Weighted clusters for the spin-1 bilinear-biquadratic model on the line graph of the hyperkagome lattice, J = (1, 1, 1), b = 0.2

Spins 1 sit on the infinite line graph of the hyperkagome lattice (a site on each of its bonds, with two sites joined if those bonds meet). Its 3D cell has twelve sites (A1 to A12), and A7(0,0,−1) is A7 shifted by (0,0,−1) cells. Each cell's 36 bonds form three symmetry classes:
class 1, J₁ = 1: A1–A2, A1–A4, A2–A4, A3–A6, A3–A8, A5–A9, A5–A11, A6–A8, A7–A10, A7–A12, A9–A11, A10–A12 (making triangles)
class 2, J₂ = 1: A1–A3, A1–A7(0,0,−1), A2–A8, A2–A11, A3–A7, A4–A5, A4–A12(0,0,−1), A5–A12(0,−1,−1), A6–A9(−1,0,0), A6–A10, A8–A11(−1,0,0), A9–A10(0,−1,−1) (making chains)
class 3, J₃ = 1: A1–A8, A1–A12(0,0,−1), A2–A3, A2–A5, A3–A10, A4–A7(0,0,−1), A4–A11, A5–A10(0,−1,−1), A6–A7, A6–A11(−1,0,0), A8–A9(−1,0,0), A9–A12(0,−1,−1) (making chains)
H = Σ J [Sᵢ·Sⱼ + b (Sᵢ·Sⱼ)²] counts each bond once, with b = 0.2 and ħ = 1. Bound the ground-state energy per site, e.

Bounds are rounded outwards (lower ones down, upper ones up), and a tiny safety margin can shift even round values. Gaps and percentages come from the printed numbers.

Let c₁, c₂, c₃ be the means of ⟨S·S⟩ over each class and q₁, q₂, q₃ those of ⟨(S·S)²⟩ over each class. Then e = c₁ + c₂ + c₃ + 0.2 q₁ + 0.2 q₂ + 0.2 q₃. One bond has S·S = −2, −1, 1 at total spin 0, 1, 2, with levels −1.2, −0.8, 1.2. Term by term, e ≥ −3 × 1.2 = −3.6000.

Any state bounds e from above. These repeat a unit along the given cell vectors, perhaps with commuting or disjoint gates on top, so that interval arithmetic can evaluate them on the infinite lattice.
optimized unit | repeated by | e ≤
twelve unentangled spins | (1,0,0) (0,1,0) (0,0,1) | −0.1333
one 10-site, one 9-site and one 5-site cluster | (1,1,0) (1,0,1) (0,1,1) | −0.3941
one 10-site, one 9-site and one 5-site cluster joined by seven 3-site gates | (1,1,0) (1,0,1) (0,1,1) | −0.4621

For Anderson's cluster bound, spread one cell's total couplings, 12 for c₁, 12 for c₂, 12 for c₃, 2.4 for q₁, 2.4 for q₂ and 2.4 for q₃, over the matching terms in a cluster, to make an operator W. Averaged over its symmetry copies, ⟨W⟩ = 12e in the ground state, so e ≥ λ/12 for its lowest eigenvalue λ. The weights can be tuned, and other terms added with weights that cancel over equivalent places, since neither changes that average. These are six of 43 clusters tried with tuned weights, each the best trade-off of bound and simplicity in its size range, except V, picked as a weaker contrast:
I, a tetrahedron: A1, A2, A3, A8
II, A1 with two of its six neighbours and two further sites: A1, A2, A4, A5, A11
III, A1 with its six neighbours: A1, A2, A4, A8, A12(0,0,−1), A3, A7(0,0,−1)
IV, a tetrahedron with four of its ten neighbours: A1, A2, A3, A8, A4, A5, A11, A12(0,0,−1)
V, a tetrahedron with four of its ten neighbours: A1, A2, A3, A8, A5, A10, A9(−1,0,0), A12(0,0,−1)
VI, a class-1 triangle with its six neighbours: A1, A2, A4, A3, A5, A8, A11, A7(0,0,−1), A12(0,0,−1)

The table has certified lower bounds on e, with the number of free weights in brackets. The gap is from a row's best bound to the best trial state's energy, relative to 1.2621, that state's depth below the infinite-temperature energy 0.8.
cluster | sites | bonds by class | equal weights | tuned weights | added pair terms | added four-site terms | gap | seconds
I | 4 | 2+2+2 | −1.0001 | none free | none free | none free | 43% | <0.1
II | 5 | 4+2+2 | −1.5932 | −0.9763 (4) | none free | none free | 41% | 0.1
III | 7 | 5+4+4 | −0.9578 | −0.7384 (8) | −0.7384 (10) | −0.7370 (16) | 22% | 0.3
IV | 8 | 5+5+5 | −0.9607 | −0.7378 (24) | −0.7335 (42) | −0.7193 (180) | 20% | 12
V | 8 | 2+2+6 | −1.8687 | −0.9782 (2) | none free | none free | 41% | 0.5
VI | 9 | 6+6+6 | −0.8001 | −0.6773 (2) | none free | not run | 17% | 2
On VI, tuned weights close 36% of the gap from −0.8001 and added pair terms none. The 7 sites of III beat the 8 of V by 0.2412.

Number the sites of VI from 1 to 9. Each row's terms share its weight evenly.
for | terms | equal weight | mean in a ground state of that W | tuned weight
c₁ | 1–2, 1–3, 2–3 | 6 | −0.025 | 8.13
c₁ | 4–6, 5–7, 8–9 | 6 | −1.000 | 3.87
c₂ | 1–4, 1–8, 2–6, 2–7, 3–5, 3–9 | 12 | −0.494 | 12
c₃ | 1–6, 1–9, 2–4, 2–5, 3–7, 3–8 | 12 | −0.494 | 12
q₁ | 1–2, 1–3, 2–3 | 1.2 | 1.325 | 1.94
q₁ | 4–6, 5–7, 8–9 | 1.2 | 1.000 | 0.46
q₂ | 1–4, 1–8, 2–6, 2–7, 3–5, 3–9 | 2.4 | 1.169 | 2.4
q₃ | 1–6, 1–9, 2–4, 2–5, 3–7, 3–8 | 2.4 | 1.169 | 2.4
Equal weights let c₁ be −1.000 on 4–6 but −0.025 on the equivalent 1–2. Tuning gives these two terms the weights 1.3 and 2.7, and both means become −0.491 in a mixture of the tuned W's lowest states. For total Sᶻ = 1, 2, 3, 4, 5, W's lowest levels are −8.1281, −8.1281, −8.1281, −6.7267, −2.6959, and no other sector goes below the least of them. With these rounded weights, interval Cholesky factorization proves W ≥ −8.1282, so e ≥ −0.6774. The table's −0.6773 comes from a separate certificate, with the weights tuned to seven decimals.

The best lower bound is the table's entry for VI with tuned weights, whose certificate isn't printed. So −0.6773 ≤ e ≤ −0.4621, which is 0.3288 to 0.5440 below the unentangled state's −0.1333. Diagonalizing 12 sites with periods (1,0,0) (0,1,0) (0,0,1) gives an uncertified −0.6166.
uncertified mean | optimum of cluster VI | best trial state | difference × coefficient in e
c₁ | −0.4908 | −0.3562 | 0.1346
c₂ | −0.5236 | −0.5083 | 0.0153
c₃ | −0.5236 | −0.4809 | 0.0427
q₁ | 1.3582 | 1.3639 | 0.0011
q₂ | 1.4725 | 1.5350 | 0.0125
q₃ | 1.4725 | 1.5173 | 0.0090
The last column adds up to 0.2152, which is cluster VI's gap.

Retuning cluster IV, without added terms, at other values of b gives these bounds, beside some of its uncertified means:
b | e ≥ | q₁ | q₂ | q₃
−0.4 | −4.0485 | 2.08 | 2.19 | 2.19
−0.2 | −2.7892 | 1.86 | 2.12 | 2.12
0 | −1.6638 | 1.56 | 1.71 | 1.72
0.4 | 0.0642 | 1.27 | 1.27 | 1.27
0.6 | 0.8102 | 1.23 | 1.22 | 1.22
1 | 2.2530 | 1.19 | 1.19 | 1.19
Used as a trial state at another b, the original ground state has energy e + (q₁ + q₂ + q₃)(b − 0.2), which can't be below that row's bound. Since e ≤ −0.4621, b = 1 gives q₁ + q₂ + q₃ ≥ (2.2530 + 0.4621)/0.8 ≥ 3.393 and b = −0.2 gives q₁ + q₂ + q₃ ≤ (−2.7892 + 0.4621)/(−0.4) ≤ 5.818.